Four electrons on a ring with a barrier

Four electrons (ħ = m = 1) move in the continuum on a ring of circumference 12, with −6 ≤ x ≤ 6, in the potential v(x) = 0.2χ[−0.5, 0.5], where χ is 1 on its interval and 0 elsewhere. They have the softened Coulomb repulsion w(r) = 2/√(r² + 0.25) along the chord r = (12/π)|sin(πΔx/12)|. E is the lowest singlet without flux. What does a flux Φ of half a quantum do?

Bounds, including those on w and one-electron levels, are rounded outwards (lower ones down, upper ones up). Gaps come from the printed numbers.

The lowest one-electron levels are:
Φ | orbital | free wavenumber | energy to first order in v | certified at least
0 | 1 | 0 | 0 + 0.017 | 0.012
0 | 2, 3 | ±(1/6)π | 0.137 + 0.017 ± 0.016 | 0.137, 0.168
0 | 4, 5 | ±(1/3)π | 0.548 + 0.017 ± 0.014 | 0.551, 0.579
½ | 1, 2 | ±(1/12)π | 0.034 + 0.017 ± 0.016 | 0.034, 0.061
½ | 3, 4 | ±(1/4)π | 0.308 + 0.017 ± 0.015 | 0.310, 0.340
Dropping w gives E ≥ 2 × 0.012 + 2 × 0.137 = 0.298, and w ≥ w(12/π) ≥ 0.519 for each of six pairs raises that to 3.412.

A preliminary trial state gives E ≤ 5.25. Bazley's inequality w ≥ P[P(w + c)⁻¹P]⁻¹P − c holds for any projection P and shift c > 0. If P keeps the orbital products with energy under the cutoff 5.25 + 6c, all others stay at or above 5.25, and a finite matrix gives the bound. Projected singly, the pairs in the orbitals (1,1,2,2), even or odd under exchange, would trade means for harmonic means:
pair | number | ⟨w⟩ | 1/⟨1/(w + 0.5)⟩ − 0.5
(1,1) even | 1 | 1.171 | 0.888
(1,2) odd | 3 | 1.146 − 0.501 ≈ 0.645 | 0.618
(1,2) even | 1 | 1.146 + 0.501 ≈ 1.647 | 1.269
(2,2) even | 1 | 1.284 | 0.915
First order is about 0.298 + 1.171 + 3 × 0.645 + 1.647 + 1.284 ≈ 6.335. The cutoff 8.25 keeps 1447 singlets and gives 5.177. The best trial state's main configurations in the first eight orbitals have these uncertified weights.
orbitals | energy | in that matrix's lowest state | in the best trial state
(2,2,3,3) | 2 × 0.137 + 2 × 0.168 = 0.610 | 0.2910 | 0.2904
(1,1,2,2) | 2 × 0.012 + 2 × 0.137 = 0.298 | 0.1520 | 0.1520
(1,1,3,3) | 2 × 0.012 + 2 × 0.168 = 0.360 | 0.1347 | 0.1340
(1,2,3,4) | 0.012 + 0.137 + 0.168 + 0.551 = 0.868 | 0.0983 | 0.0981
(1,1,4,4) | 2 × 0.012 + 2 × 0.551 = 1.126 | 0.0798 | 0.0801
(1,1,5,5) | 2 × 0.012 + 2 × 0.579 = 1.182 | 0.0591 | 0.0592
(1,2,2,5) | 0.012 + 2 × 0.137 + 0.579 = 0.865 | 0.0464 | 0.0462
all others | – | 0.1387 | 0.1400

Rayleigh–Ritz gives upper bounds, and gaps are relative to w's effect, 4.88.
c | cutoff | states | lower | upper | gap | time
0.5 | 8.25 | 1447 | 5.1779 | 5.1800 | 0.043% | 3.5 s
At the fixed cutoff 8.25, c = 0.025 gives 5.1774, c = 0.25 gives 5.1777, c = 0.5 gives 5.1779 and c = 0.55 gives only the omitted states' 8.25 − 6 × 0.55 = 4.95. Altogether 5.1779 ≤ E ≤ 5.1800.

The same method encloses the other states.
state | bound without w | main orbitals and weight | lower | upper | minus E
lowest triplet at Φ = 0 | 0.329 | (1,1,2,3), 58% | 5.1520 | 5.1542 | [−0.0280, −0.0237]
lowest quintet at Φ = 0 | 0.868 | (1,2,3,4), 94% | 5.32473 | 5.32512 | [0.14473, 0.14722]
lowest singlet at Φ = ½ | 0.190 | (1,1,2,2), 55% | 5.1273 | 5.1285 | [−0.0527, −0.0494]
lowest triplet at Φ = ½ | 0.439 | (1,2,2,3), 28% | 5.2102 | 5.2129 | [0.0302, 0.0350]
lowest quintet at Φ = ½ | 0.745 | (1,2,3,4), 94% | 5.20841 | 5.20881 | [0.02841, 0.03091]
The flux lowers the ground state by between 0.0235 and 0.0269. The ground state is a triplet at Φ = 0 and a singlet at Φ = ½.

Other repulsions give:
w | ground state at Φ = 0 | at Φ = ½ | shift
0.2/√(r² + 0.25) | triplet [0.8739, 0.8752] | singlet [0.7611, 0.7625] | [−0.1141, −0.1114]
0.5/√(r² + 0.25) | triplet [1.6456, 1.6510] | singlet [1.5592, 1.5655] | [−0.0918, −0.0801]
1/√(r² + 0.25) | triplet [2.8606, 2.8684] | singlet [2.8055, 2.8120] | [−0.0629, −0.0486]
3/√(r² + 0.25) | triplet [7.3538, 7.3551] | singlet [7.34175, 7.34236] | [−0.01335, −0.01144]